Two bosons and an impurity in a one-dimensional trap

Two identical bosons A of mass 6 and an atom B of mass 1 move on a continuous line, each in a harmonic trap with ħ = ω = 1. Pairs repel by gδ(x − x′), with g(AA) = 2 and g(AB) = 10. E is the lowest level of odd parity of the internal motion, without the centre of mass's ½.

Bounds are rounded outwards (lower ones down, upper ones up). Gaps come from the printed numbers.

In mass-scaled coordinates this is a plane oscillator, where a pair of reduced mass μ makes a δ line of strength γ = g√μ: 2√3 = 3.4641 for AA and 10√(6/7) = 9.2582 for AB. Each ordering fills a wedge of angle φ, with cos²φ = 3 × (6/7)/6² = 1/14 (74.50°) for AAB and cos²φ = (6/7) × (6/7)/1² = 36/49 (31.00°) for ABA. Free levels are 2, 4, 4, 6, 6, 6, 8, 8, …, and hard cores on all three pairs give 1 + 180°/74.50° in AAB, so 2 ≤ E ≤ 3.417.

In the free state with (1, 0) quanta along and across AA, √π V = 3.4641 + 2 × 9.2582 × 1/14 ≈ 4.787, so first order estimates 2 + 4.787/√π = 4.701, beyond even the hard-core value.

Weinstein weakens each line by letting it act on only n Hermite modes. With G their free resolvent, each negative eigenvalue of 1/γ + G(ε) is a level lifted above ε. Take ε = 2.99 and the mode x exp(−x²/2), which leaves 1.49 for the motion across. On one line G = Γ(−0.495)/2Γ(0.005) = −0.008890. Between lines whose directions differ by θ, √π G = Σⱼ C(2j, j) 4⁻ʲ cos²ʲ⁻¹θ (cos²θ − 2j sin²θ)/(2j + 2 − ε):
AA and AB, θ = 74.50°: √(1/14) × [−1/0.99 − (25/28)/1.01 − (153/1568)/3.01 − (55/6272)/5.01 − 0.000733/7.01 + …], so the whole series gives G = −0.290775
AB and the other AB, θ = 180° − 31.00°: −√(36/49) × [−1/0.99 + (5/49)/1.01 − (216/2401)/3.01 − (2430/16807)/5.01 − 0.150/7.01 + …], so G = 0.503437.
On AA and the normalized sum of the AB modes (whose coupling to AA gains √2), 1/γ + G = [[0.288675 − 0.008890, −0.411218], [−0.411218, 0.108012 − 0.008890 + 0.503437]], with eigenvalues −0.00058 and 0.883. Of one free level under 2.99, none can stay, so E ≥ 2.99. At 3.04, [[0.324, −0.411], [−0.411, 0.621]] lifts zero of one, too few.

Rayleigh–Ritz with polynomials in each wedge's polar coordinates gives upper bounds. Gaps are relative to the shift from 2, about 1.00.
n | trial functions | lower | upper | gap | time
1 | 4 | 2.99 | 3.35 | 36% | 70 ms
2 | 12 | 3.0019 | 3.0084 | 0.65% | 80 ms
4 | 40 | 3.00303 | 3.00323 | 0.020% | 0.10 s
8 | 84 | 3.003182 | 3.003212 | 0.0030% | 0.17 s
16 | 180 | 3.0032061 | 3.0032110 | 0.00049% | 0.35 s
32 | 288 | 3.00321001 | 3.00321095 | 9.4×10⁻⁵% | 0.99 s
So 3.00321001 ≤ E ≤ 3.00321095. Eight modes give 2.158 without AA (whose trial ⟨V⟩ is 0.277) and 2.722 without AB (whose trial ⟨V⟩ is 0.050).

The same methods enclose the other low levels of this symmetry.
level | free | bounds (lower at n = 8) | all cores hard
second | 4 | [4.927486, 4.927581] | 3 + 180°/74.50° ≈ 5.416 in AAB
third | 4 | [5.307221, 5.307227] | 1 + 360°/74.50° ≈ 5.832 in AAB
fourth | 6 | [6.87039, 6.87060] | 5 + 180°/74.50° ≈ 7.416 in AAB
fifth | 6 | [7.257669, 7.257695] | 3 + 360°/74.50° ≈ 7.832 in AAB
sixth | 6 | [7.628106, 7.628133] | 1 + 540°/74.50° ≈ 8.248 in AAB

Scaling all couplings:
g(AA), g(AB) | lower at n = 16 | upper
0.2, 1 | 2.2340244 | 2.2340246
1, 5 | 2.7477114 | 2.7477137
4, 20 | 3.1882364 | 3.1882443
20, 100 | 3.367638 | 3.367653